Delsarte–Yudin bounds for 64 particles on the sphere S⁷ with the Gaussian core exp(−3r²)

N = 64 classical particles lie on the unit sphere in ℝ⁸, and r is the chord between two. The energy E sums exp(−3r²) over all 2016 pairs, and E₀ is its minimum.

Bounds are rounded outwards (lower ones down, upper ones up). Gaps come from the printed bounds, and shares of the gap are rounded so that they add up.

With t = x·y = 1 − r²/2, a pair has f(t) = exp(6t − 6). The zonal polynomials of S⁷ are P₁ = t, P₂ = (8t² − 1)/7, P₃ = (10t³ − 3t)/7, P₄ = (40t⁴ − 20t² + 1)/21, P₅ = (56t⁵ − 40t³ + 5t)/21, … By the addition theorem, each structure factor S_k = 1 + (1/32) Σ_pairs P_k(t) is a sum of squares. For h = Σ c_k P_k,
E = 2048 c₀ − 32 h(1) + Σ_pairs (f − h) + 32 Σ_(k≥1) c_k S_k,
so E₀ ≥ 2048 c₀ − 32 h(1) if h ≤ f and c₁, c₂, … ≥ 0.

Where should h touch f? The uniform moments are ⟨t^j⟩ = 0, 1/8, 0, 3/80, 0, … If S₁ to S_m vanished, a particle's 63 partners would have Σ t^j = 64⟨t^j⟩ − 1 = −1, 7, −1, 7/5, −1, … up to j = m. Rule m, the Gauss or Radau quadrature for these sums, puts w partners at each root t of a polynomial. As f's derivatives are nonnegative, its Hermite interpolant there is an h ≤ f. Each has c_k ≥ 0, and proves E₀ ≥ 32 Σ w f. The last column is the rule's own 1 + Σ w P_(m+1)(t), which no real configuration can make negative. All entries are calculated from the unrounded t and w.
m | polynomial | t (w) | f(t) | lower bound | S_(m+1)
1 | 63t + 1 | −0.016 (63) | 0.002254 | 4.5 | −8.0
2 | (t + 1)(31t − 3) | −1 (6.47), 3/31 (56.53) | 6.144×10⁻⁶, 0.004430 | 8.01 | −7.7
3 | 55t² + 7t − 6 | −2/5 (27.03), 3/11 (35.97) | 0.0002249, 0.01273 | 14.85 | −0.97
4 | (t + 1)(30t² + t − 3) | −1 (0.77), −1/3 (29.84), 3/10 (32.39) | 6.144×10⁻⁶, 0.0003355, 0.01500 | 15.862 | 0.50
At m = 5, 50t³ + 70t² − t − 7 has a root outside (−1, 1). Rule 4 has S₆ = 3.2, S₇ = 0.037, S₈ = 0.97, S₉ = 0.33, S₁₀ = 2.1, and nothing negative up to k = 18, so by duality those degrees add nothing.

For an explicit h of degree 4, round the nodes to −1, −0.3, −0.3, 0.3, 0.3 (doubled where h is tangent). Calculated unrounded and shown to 6 decimals, f's divided differences are
order 0: 0.000006, 0.00041, 0.00041, 0.014996, 0.014996
order 1: 0.000577, 0.002458, 0.02431, 0.089973
order 2: 0.002688, 0.036419, 0.10944
order 3: 0.025947, 0.121701
order 4: 0.073657
h = 0.000006 + 0.000577(t + 1) + 0.002688(t + 1)(t + 0.3) + 0.025947(t + 1)(t + 0.3)² + 0.073657(t + 1)(t + 0.3)²(t − 0.3)
= 0.001736 + 0.013357t + 0.059671t² + 0.121701t³ + 0.073657t⁴
= 0.011957 + 0.049867 P₁ + 0.084437 P₂ + 0.085191 P₃ + 0.03867 P₄.
Here f − h = (t + 1)(t + 0.3)²(t − 0.3)² f⁽⁵⁾(ξ)/120 ≥ 0, h(1) = 0.270122 and E₀ ≥ 15.84.

The best of 1000 numerical descents has, numerically, 21 kinds of site, with t from −0.996 to 0.425. Its verified energy gives 15.862 ≤ E₀ ≤ 16.378. Relative to the upper bound, the gap is 73% at degree 1, 51% at 2, 9.3% at 3 and 3.2% at 4.

Of the remaining gap of 0.516, Σ (f − h) supplies 48.5% (all shares are uncertified, and from unrounded values). Here the trial's pairs are assigned to the relaxed optimum's nearest shell in t:
r | partners, relaxed | partners, trial | share of gap
1.183 | 32.4 | 31.5 | 29.5%
1.633 | 29.8 | 30.56 | 15.3%
2.000 | 0.77 | 0.94 | 3.7%
The S_k supply 51.5%. Forbidding P_k at degree 4 adds the last column to the relative gap. A 0 means zero within the solvers' tolerance.
k | c_k | relaxed S_k | trial S_k | share of gap | loss
1 | 0.0492 | 0 | 0.00065 | 0.2% | 95%
2 | 0.0840 | 0 | 0.011 | 5.5% | 69%
3 | 0.0830 | 0 | 0.014 | 7.4% | 48%
4 | 0.0363 | 0 | 0.17 | 38.4% | 6.2%

No slack term can exceed the gap, so a ground state has every r ≥ 0.3 (by interval bounds on the last f − h; the trial's least is 1.072) and S₁ ≤ 0.516/(32c₁) ≤ 0.33, or |Σx| ≤ 4.6.